Density-matrix conditions for a 12-site piece of the triangular lattice in the extended Hubbard model

The sites, with one orbital each, lie on a triangular grid:

 1   2       3
   4   5   6   7
         8       9
      10  11  12

The 17 nearest-neighbour bonds are 1–2, 4–5–6–7, 10–11–12, 1–4, 2–4, 2–5, 3–6, 3–7, 5–8, 6–8, 7–9, 8–10, 8–11 and 9–12. The Hamiltonian is H = −t Σ hᵢⱼ + U Σ nᵢ↑nᵢ↓ + V Σ (nᵢ − 1)(nⱼ − 1), where hᵢⱼ = Σσ (c†ᵢσ cⱼσ + h.c.) hops along a bond. Here t = 1, U = 4 and V = 1.5 on the bonds, so energies are in units of t.

We bound E₀, the lowest energy of this finite lattice model with 14 electrons and any spin, by minimizing ⟨H⟩ under conditions that every two-electron density matrix obeys. The dual solutions are verified in interval arithmetic.

Bounds are rounded outwards (lower ones down, upper ones up, after a tiny safety margin that can shift even round values). Gaps, gains and their percentages come from the printed numbers.

The one-electron levels are −3.148, −2.315, −1.879, −1.306, −0.219, 0.347, 0.786, 1, 1.256, 1.532, 1.946 and 2, so 14 free electrons close a shell below a gap of 0.214. The best determinant found, which breaks spin symmetry with |n↑ − n↓| up to 0.72, gives E₀ ≤ −2.522 and a Lanczos vector of spin 1 over 627,264 determinants gives E₀ ≤ −3.565, a correlation energy of 1.043.

Averaged over spin rotations and the four permutations of the sites that preserve H, the one- and two-electron density matrices have 2085 distinct entries, which fix ⟨H⟩ and are tied by ⟨Σnᵢ⟩ = 14 and ⟨c†c(Σnᵢ − 14)⟩ = 0. Condition D asks for ⟨A†A⟩ ≥ 0 for every combination A of products cc, which gives blocks of 78 singlet and 66 triplet pairs. Alone, it lets all 91 electron pairs take the ground state of two electrons with the one-body terms divided by 13, after the products of charges are expanded. That energy is at least −1.1026 for a singlet and −1.0999 for a triplet, so E₀ ≥ 25.5 + 91×(−1.1026) = −74.8366. This puts 8.35 electrons in one orbital.

Q does the same for c†c†, and G for c†c less a constant, with 144 charge and 144 spin operators. T1 and T2 ask for ⟨A†A + AA†⟩ ≥ 0 with A made of ccc or of c†cc, in which three-electron terms cancel. Here their terms lie on at most two sites or on one of the 25 connected triples. Symmetry splits the blocks further.

conditions | largest block | seconds | E₀ ≥ | gap/correlation energy
DQ | 39 | 4.3 | −14.626 | 1060%
DG | 66 | 7.2 | −4.600 | 99%
DQG | 66 | 7.8 | −4.242 | 65%
DQG + T1 | 82 | 13 | −4.168 | 58%
DQG + T2 terms within a bond | 66 | 10 | −4.242 | 65%
DQG + T2 terms on any two sites | 184 | 14 | −4.205 | 61%
DQG + T1 + T2 | 253 | 30 | −4.011 | 43%

The optima found violate the missing conditions by these lowest eigenvalues, for A with a unit vector of coefficients over distinct products of spin orbitals.

optimum | Q (singlet, triplet) | G (charge, spin) | T1 (spin ½, 3/2) | T2 (spin ½, 3/2)
D | −5.3, −5.3 | −36, −50 | −5.1, −3.9 | −30, −30
DQ | imposed | −2.6, −1.1 | −0.50, −0.44 | −2.1, −0.72
DG | −0.12, −0.026 | imposed | −0.050, ≥ 0 | −0.084, −0.031
DQG | imposed | imposed | −0.026, ≥ 0 | −0.038, −0.016
DQG + T1 | imposed | imposed | imposed | −0.015, −0.015

A most violated T2 operator at the DQG optimum has 8%, 78% and 14% of its weight on one, two and three sites. Of the 0.231 that T1 and T2 gain together, T1 alone brings 32% and T2 within bonds 0%. Taking one block out of DQG lowers its unrounded bound by 10.372 for G's charge block, 0.252 for G's spin block, 0.251 for Q's singlets, 0.065 for D's singlets and 0.059 for Q's triplets, and by under 0.001 for D's triplets. Some of the uncertified optimal moments compare with the symmetry-averaged trial state's as follows.

moment | DQ | DQG | all five | trial state
⟨n₁⟩ | 1.352 | 1.236 | 1.250 | 1.252
⟨n₂⟩ | 1.183 | 1.149 | 1.147 | 1.186
⟨n₃⟩ | 1.140 | 1.264 | 1.275 | 1.290
⟨n₅⟩ | 1.069 | 1.156 | 1.154 | 1.107
⟨n₆⟩ | 1.058 | 1.054 | 1.048 | 1.032
⟨n₁↑n₁↓⟩ | 0.352 | 0.260 | 0.280 | 0.286
⟨n₂↑n₂↓⟩ | 0.184 | 0.197 | 0.211 | 0.245
⟨n₃↑n₃↓⟩ | 0.140 | 0.292 | 0.305 | 0.333
⟨n₅↑n₅↓⟩ | 0.071 | 0.254 | 0.274 | 0.263
⟨n₆↑n₆↓⟩ | 0.060 | 0.197 | 0.213 | 0.221
⟨h₁₂⟩ | 0.508 | 0.805 | 0.788 | 0.782
⟨h₂₄⟩ | 0.367 | 0.393 | 0.420 | 0.373
⟨h₂₅⟩ | 0.221 | 0.744 | 0.765 | 0.766
⟨h₃₆⟩ | 0.182 | 0.883 | 0.894 | 0.963
⟨h₃₇⟩ | 0.262 | 0.807 | 0.788 | 0.794
⟨S₁·S₂⟩ | −0.0002 | −0.128 | −0.115 | −0.020
⟨S₂·S₄⟩ | 0.0002 | 0.082 | 0.072 | 0.108
⟨S₂·S₅⟩ | −0.001 | −0.140 | −0.125 | −0.076
⟨S₃·S₆⟩ | −0.001 | −0.121 | −0.115 | −0.124
natural occupation 6 | 1.050 | 1.678 | 1.688 | 1.785
natural occupation 7 | 1.000 | 1.027 | 1.018 | 1.000
natural occupation 8 | 0.993 | 0.952 | 0.937 | 0.981
natural occupation 9 | 0.992 | 0.266 | 0.274 | 0.193

As the electron number N varies, the first three rungs give these lower bounds.

N | best determinant | trial spin | E₀ ≤ | DQ | DG | DQG | last gap/correlation energy
10 | −12.462 | 0 | −13.634 | −22.109 | −14.100 | −14.065 | 37%
11 | −10.955 | 1/2 | −12.025 | −24.000 | −12.799 | −12.735 | 66%
12 | −8.776 | 0 | −9.847 | −25.501 | −10.785 | −10.665 | 76%
13 | −6.049 | 1/2 | −7.168 | −20.176 | −8.071 | −7.863 | 62%
14 | −2.522 | 1 | −3.565 | −14.626 | −4.600 | −4.242 | 65%
15 | 1.708 | 1/2 | 0.766 | −8.742 | −0.309 | 0.249 | 55%
16 | 6.745 | 1 | 5.949 | −2.355 | 4.761 | 5.505 | 56%